Ground-state phase diagram of the hard-core lattice gas on the square lattice

The infinite square lattice consists of the integer points (x, y), with metric R² = x² + y². Each site has an occupation n = 0 or 1, and H = Σ V nᵢnⱼ − Σ μ nᵢ, counting each pair once, with couplings labelled by symmetry class. No two particles may form a pair of class 1 or 2.

class | R² | example | pairs per site
1 | 1 | (0,0) to (1,0) | 2
2 | 2 | (0,0) to (1,1) | 2
3 | 4 | (0,0) to (2,0) | 2
4 | 5 | (0,0) to (2,1) | 4
5 | 8 | (0,0) to (2,2) | 2

Bound the ground-state energy per site, E₀, for all real V₃, V₄, V₅ and μ.

With spatial averages θ = ⟨n⟩ and P = ⟨nᵢnⱼ⟩, the energy per site is E = −μθ + 2V₃P₃ + 4V₄P₄ + 2V₅P₅. An inequality that holds in every state of a small cluster can be averaged over all the cluster's symmetry images. That makes it a linear constraint on these moments in any configuration, periodic or not. Below, a, b, c, … are the values on a cluster's sites, in order, and brackets give the classes of their pairs.

On the right triangle a (0,0), b (2,0), c (0,2) [ab, ac in class 3; bc in 5], the integer N = b+c−a has ⟨N⟩ = θ and ⟨N²⟩ = 3θ − 4P₃ + 2P₅, so N(N−1) ≥ 0 gives L₁ = θ − 2P₃ + P₅ ≥ 0.
On the 4-site cluster a (0,0), b (1,0), c (0,1), d (2,2) [ab, ac, bc excluded; bd, cd in 4; ad in 5], N = a+b+c−d has ⟨N⟩ = 2θ and ⟨N²⟩ = 4θ − 4P₄ − 2P₅, so N(N−1) ≥ 0 gives L₂ = θ − 2P₄ − P₅ ≥ 0.
On a (0,0), b (1,0), c (0,1), d (1,1), e (2,1), f (1,2), g (2,2) [ab, ac, ad, bc, bd, be, cd, cf, de, df, dg, ef, eg, fg excluded; bf, ce in 3; ae, af, bg, cg in 4; ag in 5], N = a+b+c+d+e+f+g has ⟨N⟩ = 7θ and ⟨N²⟩ = 7θ + 4P₃ + 8P₄ + 2P₅, so (N−1)(N−2) ≥ 0 gives L₃ = 1 − 7θ + 2P₃ + 4P₄ + P₅ ≥ 0.
On a (0,0), b (1,0), c (2,0), d (0,1), e (1,1), f (2,1), g (1,2) [ab, ad, ae, bc, bd, be, bf, ce, cf, de, dg, ef, eg, fg excluded; ac, bg, df in 3; af, ag, cd, cg in 4], N = a+b+c+d+e+f+g has ⟨N⟩ = 7θ and ⟨N²⟩ = 7θ + 6P₃ + 8P₄, so (N−1)(N−2) ≥ 0 gives L₄ = 1 − 7θ + 3P₃ + 4P₄ ≥ 0.
On a (0,0), b (1,0), c (2,0), d (0,1), e (1,1), f (2,1), g (0,2), k (1,2), l (2,2) [ab, ad, ae, bc, bd, be, bf, ce, cf, de, dg, dk, ef, eg, ek, el, fk, fl, gk, kl excluded; ac, ag, bk, cl, df, gl in 3; af, ak, bg, bl, cd, ck, dl, fg in 4; al, cg in 5], N = a+b+c+d+e+f+g+k+l has ⟨N⟩ = 9θ and ⟨N²⟩ = 9θ + 12P₃ + 16P₄ + 4P₅, so (N−1)(N−2) ≥ 0 gives L₅ = 1 − 9θ + 6P₃ + 8P₄ + 2P₅ ≥ 0.
On a (0,0), b (1,0), c (2,0), d (0,1), e (1,1), f (2,1), g (0,2), k (1,2), l (2,2), add these lines, whose means follow the arrows:
  −2(a + c + g + l) − 3(b + d + e + f + k) → −23θ
  3(bk + df) + ac + ag + cl + gl → 10P₃
  2(af + ak + bg + bl + cd + ck + dl + fg) → 16P₄
  al + cg → 2P₅
Over 35 allowed states the least sum is −3, so L₆ = 3 − 23θ + 10P₃ + 16P₄ + 2P₅ ≥ 0.
On a (−1,0), b (0,0), c (1,0), d (2,0), e (−1,1), f (0,1), g (1,1), k (2,1), l (0,2), m (1,2), add:
  −(b + c + e + f + g + k + l + m) → −8θ
  bl + cm + eg + fk → 4P₃
  al + bk + bm + ce + cl + dm + em + kl → 8P₄
  ek − ad → 0, in a further class 6, with R² = 9
Over 43 allowed states the least sum is −1, so L₇ = 1 − 8θ + 4P₃ + 8P₄ ≥ 0.

These, with the obvious P₃ ≥ 0, P₄ ≥ 0 and P₅ ≥ 0, enclose a polytope with 10 vertices. As E is linear, its least value at a vertex bounds E₀ from below.

vertex | k with Lₖ = 0 | θ | P₃ | P₄ | P₅ | E
I | 1, 2 | 0 | 0 | 0 | 0 | 0
II | 1, 2, 3, 4, 7 | 1/4 | 1/4 | 0 | 1/4 | (2V₃ + 2V₅ − μ)/4
III | 1, 2, 3 | 1/4 | 1/8 | 1/8 | 0 | (V₃ + 2V₄ − μ)/4
IV | 2, 3, 4, 5, 6 | 1/5 | 0 | 1/10 | 0 | (2V₄ − μ)/5
V | 1, 3, 5, 6, 7 | 1/6 | 1/12 | 0 | 0 | (V₃ − μ)/6
VI | 2, 4, 5, 6, 7 | 1/6 | 0 | 1/24 | 1/12 | (V₄ + V₅ − μ)/6
VII | 2, 7 | 1/8 | 0 | 0 | 1/8 | (2V₅ − μ)/8
VIII | 5, 7 | 1/8 | 0 | 0 | 1/16 | (V₅ − μ)/8
IX | 5 | 1/9 | 0 | 0 | 0 | −μ/9
X | 3, 4, 6, 7 | 1/5 | 1/10 | 1/40 | 1/10 | (2V₃ + V₄ + 2V₅ − 2μ)/10

Periodic structures realize these:
I: the empty lattice.
II: particles only at (0,0), with periods (2,0), (0,2) (4-site 2×2 cell).
III: particles only where 2x + y ≡ 0 mod 4 (4-site cell).
IV: particles only where 2x − y ≡ 0 mod 5 (5-site √5×√5 cell).
V: particles only where 3x + y ≡ 0 mod 6 (6-site cell).
VI: particles only where 2x − y ≡ 0 mod 6 (6-site cell).
VII: particles only at (0,0), with periods (2,2), (2,−2) (8-site 2√2×2√2 cell).
VIII: particles only where 3x − y ≡ 0 mod 8 (8-site cell).
IX: particles only at (0,0), with periods (3,0), (0,3) (9-site 3×3 cell).
X: particles only where 4x − y ≡ 0, 2 mod 10 (10-site cell).

As all 10 are realized, the bound is always exact. A realized vertex is a ground state wherever no adjacent vertex (in brackets) is lower, for example:
VIII: 4V₃ ≥ 3V₅ + μ (V), 4V₄ + V₅ ≥ μ (VI), V₅ ≥ 0 (VII), μ ≥ 9V₅ (IX).
IX: μ ≥ 0 (I), 9V₄ ≥ 2μ (IV), 3V₃ ≥ μ (V), 9V₅ ≥ μ (VIII).
X: 6V₃ + 6V₅ ≥ 2V₄ + μ (II), 3V₄ ≥ 2V₃ + 2V₅ (IV), μ ≥ V₃ + 3V₄ + 6V₅ (V), 2V₄ + μ ≥ 6V₃ + V₅ (VI).

The last table starts from the box in which each moment has its own range, and admits the Lₖ by cluster size. It counts the region's vertices and those that a structure realizes. The searches whose results were kept took 0.1 s, with candidate clusters and inequalities already listed.

inequalities | vertices | realized | relative volume
none | 16 | 1 | 19600
up to 3 sites | 14 | 1 | 9820
up to 4 sites | 7 | 1 | 818
up to 7 sites | 7 | 5 | 1.09
up to 9 sites | 8 | 6 | 1.04
up to 10 sites | 10 | 10 | 1.00